Weighted clusters for the spin-1/2 XXZ model on the rhombus-decorated body-centred cubic lattice, Δ = −0.5

Spins 1/2 sit on the infinite body-centred cubic lattice with every bond replaced by two paths of two bonds. Its 3D cell has nine sites (A, B1 to B8), and B1(0,0,−1) is B1 shifted by (0,0,−1) cells. Each cell's 16 bonds are equivalent, with J = 1: A–B1, A–B1(0,0,−1), A–B2, A–B2(0,0,−1), A–B3, A–B3(1,0,0), A–B4, A–B4(−1,−1,−1), A–B5, A–B5(0,−1,0), A–B6, A–B6(0,−1,0), A–B7, A–B7(1,0,0), A–B8, A–B8(1,1,1).
H = Σ J (SˣᵢSˣⱼ + SʸᵢSʸⱼ + Δ SᶻᵢSᶻⱼ) counts each bond once, with Δ = −0.5 and ħ = 1. Bound the ground-state energy per site, e.

Bounds are rounded outwards (lower ones down, upper ones up). Gaps and percentages come from the printed numbers.

Let t be the mean of ⟨SˣSˣ + SʸSʸ⟩ over the bonds and z that of ⟨SᶻSᶻ⟩ over the bonds. Then e = (16/9)t − (8/9)z. One bond splits by its total Sᶻ, with levels −0.375, 0.625, −0.125. Term by term, e ≥ −(16/9) × 0.375 > −0.6667.

Any state bounds e from above. These repeat a unit along the given cell vectors, perhaps with commuting or disjoint gates on top, so that interval arithmetic can evaluate them on the infinite lattice.
optimized unit | repeated by | e ≤
nine unentangled spins | (1,0,0) (0,1,0) (0,0,1) | −0.4444
nine spins with 16 commuting gates exp(−iθSᶻSᶻ), one a bond, in local axes | (1,0,0) (0,1,0) (0,0,1) | −0.4479
one 14-site and one 13-site cluster | (1,1,3) (1,0,0) (0,1,0) | −0.4466
one 16-site and two 1-site clusters joined by two 4-site gates | (1,1,0) (1,0,1) (0,1,1) | −0.4474

For Anderson's cluster bound, spread one cell's total couplings, 16 for t and −8 for z, over the matching terms in a cluster, to make an operator W. Averaged over its symmetry copies, ⟨W⟩ = 9e in the ground state, so e ≥ λ/9 for its lowest eigenvalue λ. The weights can be tuned, and other terms added with weights that cancel over equivalent places, since neither changes that average. These are six of 50 clusters tried with tuned weights, each the best trade-off of bound and simplicity in its size range, except III, picked as a weaker contrast:
I, A with four of its 16 neighbours: A, B1(0,0,−1), B3, B4, B5(0,−1,0)
II, A with six of its 16 neighbours: A, B3, B4, B5(0,−1,0), B6, B8, B7(1,0,0)
III, a square with four of its 28 neighbours: A, B1, A(0,0,1), B2, B1(0,0,1), B1(0,0,−1), B2(0,0,1), B2(0,0,−1)
IV, A with eight of its 16 neighbours: A, B1(0,0,−1), B1, B3, B4, B5(0,−1,0), B5, B3(1,0,0), B4(−1,−1,−1)
V, A with eleven of its 16 neighbours: A, B1(0,0,−1), B1, B3, B4, B5(0,−1,0), B5, B3(1,0,0), B4(−1,−1,−1), B6, B8, B7(1,0,0)
VI, a bond with twelve of its 16 neighbours: A, B1, B2, A(0,0,1), B1(0,0,−1), B3, B4, B5(0,−1,0), B5, B3(1,0,0), B4(−1,−1,−1), B7, B6(0,−1,0), B8(1,1,1)

The table has certified lower bounds on e, with the number of free weights in brackets. The gap is from a row's best bound to the best trial state's energy, relative to that energy's magnitude, 0.4479.
cluster | sites | bonds | equal weights | tuned weights | added pair terms | added four-site terms | gap | seconds
I | 5 | 4 | −0.4917 | none free | none free | none free | 9.8% | <0.1
II | 7 | 6 | −0.4775 | none free | none free | none free | 6.6% | 0.2
III | 8 | 8 | −0.4844 | −0.4824 (2) | −0.4822 (4) | −0.4822 (15) | 7.7% | 0.9
IV | 9 | 8 | −0.4700 | none free | none free | none free | 4.9% | 0.5
V | 12 | 11 | −0.4647 | −0.4647 (8) | −0.4647 (26) | not run | 3.8% | 0.8
VI | 14 | 14 | −0.4656 | −0.4619 (14) | −0.4619 (44) | not run | 3.1% | 7
On VI, tuned weights close 21% of the gap from −0.4656 and added pair terms none. The 7 sites of II beat the 8 of III by 0.0047.

Number the sites of V from 1 to 12. Equal weights put 16/11 for t on 1–2, 1–3, 1–4, 1–5, 1–6, 1–7, 1–8, 1–9, 1–10, 1–11, 1–12; −8/11 for z on 1–2, 1–3, 1–4, 1–5, 1–6, 1–7, 1–8, 1–9, 1–10, 1–11, 1–12. For total Sᶻ = 0, 1, 2, 3, 4, W's lowest levels are −4.1818, −4.1361, −3.9960, −3.7515, −3.3811, and no other sector goes below the least of them. Interval Cholesky factorization proves W ≥ −4.1819, so e ≥ −0.4647.

The best lower bound is the table's entry for VI with tuned weights, whose certificate isn't printed. So −0.4619 ≤ e ≤ −0.4479, which is 0.0035 to 0.0175 below the unentangled state's −0.4444. Quantum Monte Carlo on 576 sites at temperature 1/40 gives an uncertified −0.4497 ± 0.0001, 87% of the way from the lower bound to the upper.
uncertified mean | optimum of cluster VI | best trial state | difference × coefficient in e
t | −0.2698 | −0.2560 | 0.0245
z | −0.0200 | −0.0080 | −0.0107
The last column adds up to 0.0138, which differs from cluster VI's gap of 0.0140 owing to rounding.

Retuning cluster V, without added terms, at other values of Δ gives these bounds, beside its uncertified means:
Δ | e ≥ | t | z
−1.1 | −0.4889 | 0.00 | 0.25
−0.9 | −0.4485 | −0.27 | −0.02
−0.7 | −0.4566 | −0.27 | −0.02
−0.3 | −0.4728 | −0.27 | −0.02
−0.1 | −0.4809 | −0.27 | −0.02
0.3 | −0.4970 | −0.27 | −0.02
Used as a trial state at another Δ, the original ground state has energy e + ((16/9)z)(Δ + 0.5), which can't be below that row's bound. Since e ≤ −0.4479, Δ = 0.3 gives z ≥ (−0.4970 + 0.4479)/(64/45) ≥ −0.035 and Δ = −0.9 gives z ≤ (−0.4485 + 0.4479)/(−32/45) ≤ 0.001.